A ring of 16 squares around 1/3 of a flux quantum

· A B C · ·
· D E F G ·
· H ○ I J ·
K L M N O P

A flux f = 1/3 threads the hole ○, and the lettered unit squares are field-free, with Neumann walls. Bound the lowest eigenvalue λ₁ of the continuum magnetic Laplacian.

Bounds, including those on the difference between two levels, are rounded outwards (lower ones down, upper ones up). Gaps and that difference come from the printed bounds.

For an upper bound, let ψ have constant modulus, and let its phase change only across the strips from the hole to the outside: H and M of length 1; BE and IJ of length 2. They add like resistors, to Σ1/length = 3, so λ₁ ≤ (2π/3)²/(16×3) ≤ 0.0914.

From below, split ψ into its means on the squares and a remainder, which costs at least π². That gives 1/λ₁ ≤ 1/a + 1/π², where a is the lowest level of the squares' graph Laplacian, with the phase 2π/3 on LM. Less 0.0385, that matrix has these Gaussian pivots:

square | neighbours | diagonal | pivot
A | B D | 1.9615 | 1.962
B | A C E | 2.9615 | 2.452
C | B F | 1.9615 | 1.554
D | A E H | 2.9615 | 2.318
E | B D F | 2.9615 | 1.759
F | C E G I | 3.9615 | 2.296
G | F J | 1.9615 | 1.526
H | D L | 1.9615 | 1.237
I | F J N | 2.9615 | 2.345
J | G I O | 2.9615 | 1.555
K | L | 0.9615 | 0.962
L | H K M | 2.9615 | 1.060
M | L N | 1.9615 | 1.018
N | I M O | 2.9615 | 1.457
O | J N P | 2.9615 | 1.040
P | O | 0.9615 | 0.00040

All 16 are positive, so a > 0.0385 and λ₁ ≥ 0.0383. On Crouzeix–Raviart triangles of diameter h:

h | edges | Liu's bound | linear Ritz | gap/Ritz | time
1 | 108 | 0.0424 | 0.0545 | 22% | 20 ms
1/2 | 408 | 0.0454 | 0.0503 | 9.7% | 40 ms
1/4 | 1584 | 0.0467 | 0.0487 | 4.1% | 80 ms
1/8 | 6240 | 0.04731 | 0.04809 | 1.6% | 0.4 s

Given Liu's bound on a higher level, Lehmann–Goerisch with quartic elements encloses two.

f | graph bound | given | λ₁ | λ₂ | strips' bound
1/12 | 0.00255 | λ₃ ≥ 0.42 | 0.003188 to 0.003190 | 0.3223 to 0.3224 | π²/1728 ≤ 0.00572
1/6 | 0.0100 | λ₃ ≥ 0.447 | 0.01262 to 0.01263 | 0.2856 to 0.2857 | π²/432 ≤ 0.0229
1/4 | 0.0223 | λ₃ ≥ 0.471 | 0.02782 to 0.02783 | 0.2454 to 0.2455 | π²/192 ≤ 0.0515
1/3 | 0.0383 | λ₃ ≥ 0.49 | 0.04769 to 0.04770 | 0.2064 to 0.2065 | π²/108 ≤ 0.0914
5/12 | 0.0555 | λ₃ ≥ 0.501 | 0.06905 to 0.06906 | 0.1731 to 0.1732 | 25π²/1728 ≤ 0.143
1/2 | 0.0650 | λ₃ ≥ 0.505 | 0.08077 to 0.08078 | 0.1573 to 0.1574 | π²/48 ≤ 0.206

At f = 1/2 they avoid crossing by 0.0765 to 0.0767, and the lower quartic state has these probabilities, in percent and uncertified:

   ·  6.7  7.9  9.1    ·    ·
   ·  4.5  6.9  8.9  9.9    ·
   ·  1.0    ○  7.9  9.4    ·
<0.1  0.1  1.8  6.1  9.1 10.7